Ground state of 21 particles with the logarithmic repulsion −ln r on a cone

21 identical classical particles lie on the cone z = 0.5ρ, ρ ≤ 1 (ρ is the distance from the z axis). Each of the 210 pairs adds v = −ln r, with r the straight-line distance. Enclose the lowest energy E₀ over all configurations.

Bounds, including the cost of any other n, are rounded outwards (lower ones down, upper ones up). Gaps come from the printed bounds.

The tangent in r² at r = 1.45 gives v ≥ 0.12843 − 0.23782r² (rounded outwards). All points lie in a ball of squared radius 1, so Σ_pairs r² ≤ 441, and E₀ ≥ −78.0. A regular 21-gon at ρ = 1 has the distances 0.298, 0.59, 0.868, 1.127, 1.36, 1.564, 1.732, 1.862, 1.95, 1.994. Unrounded, they give v = 1.2104, 0.52846, 0.14183, −0.11924, −0.30774, −0.44703, −0.54931, −0.62152, −0.66776, −0.69035, so E₀ ≤ −31.967.

The best of 600 numerical descents (point group C20v), with its particles grouped by place on the meridian, and with distances and energies from the unrounded positions:
particles | ρ | z | azimuths φ (°) | nearest r | Σv within
1 | 0 | 0 | – | 1.118 | 0
20 | 1 | 0.5 | 0 18 36 54 72 90 108 126 144 162 180 198 216 234 252 270 288 306 324 342 | 0.313 | −29.9573
Pairs between rows add −2.2314. The total, verified and rounded up, gives E₀ ≤ −32.1887.

Let K(x, x′) = Σ_m K_m(s, s′) cos m(φ − φ′), s being the place on the meridian. If each K_m is a positive semidefinite form in a few functions of s, then Σ_ij K, with i = j included, is a sum of squares. Subtracting it and sharing the one-body terms among the pairs gives E₀ ≥ 210 min [v − 2K(x, x′) + W(x) + W(x′)] with W = −K(x, x)/20. With functions adapted to the trial configuration above, a semidefinite program picks K at sampled positions, and the minimum is then bounded rigorously on small cells that cover all positions. Its dual, the relaxed optimum, is a pair distribution that no configuration need have. The table gives its (uncertified) particle count and mean z in zones cut midway between the rows above, omitting zones with under 0.01 and merging neighbours whose means nearly coincide. Gaps are relative to 21a|v′(a)| = 21.0, with a = 0.313 the median nearest distance.
functions for m = 0, 1, … | relaxed optimum | lower bound | gap | seconds
3 2 1 1 1 | 0.01 at 0.11, 20.99 at 0.5 | −41.91 | 46% | 7.0
4 3 2 2 1 1 1 | 0.01 at 0.1, 20.99 at 0.5 | −36.58 | 21% | 6.3
6 4 4 3 3 2 2 1 1 1 1 | 21 at 0.5 | −33.024 | 4.0% | 9.1
8 6 6 5 4 4 4 3 3 2 2 2 1 1 1 1 | 1 at ≈0, 20 at 0.5 | −32.2453 | 0.27% | 11
11 9 8 7 7 6 6 5 5 4 4 4 3 3 2 2 2 2 1 1 1 1 1 | 1 at ≈0, 20 at 0.5 | −32.1960 | 0.035% | 12

A harmonic costs nothing on a thin ring where its own sum vanishes. On the trial's largest row, the unrounded angles give Σ_ij cos m(φ − φ′) = 0 for m = 1 to 14. Most of the best kernel's gap of 0.0073 is lost in passing from sampled positions to whole cells.

The number n of particles with z < 0.25 is 1 in the trial and 1 in the best kernel's relaxed optimum. Once n is fixed, pairs with two, one or no particles there can have separate minima. For n = 1 a new kernel gives 20 × (−0.1576307) + 190 × (−0.1528563) ≥ −32.1954. One more kernel is made for n = 0 and one for n = 2 to 21 together (37 s in all), and each n takes the best bound from any kernel, the earlier ones included:
n | E, at least
0 | −31.9753
1 | −32.1954
2 | −30.4024
3 | −28.4869
4 to 21 | −26.5482
Every ground state thus has n = 1, and any other n costs at least 0.21 more. In all, −32.1954 ≤ E₀ ≤ −32.1887, a gap of 0.032% against the tangent's 218%.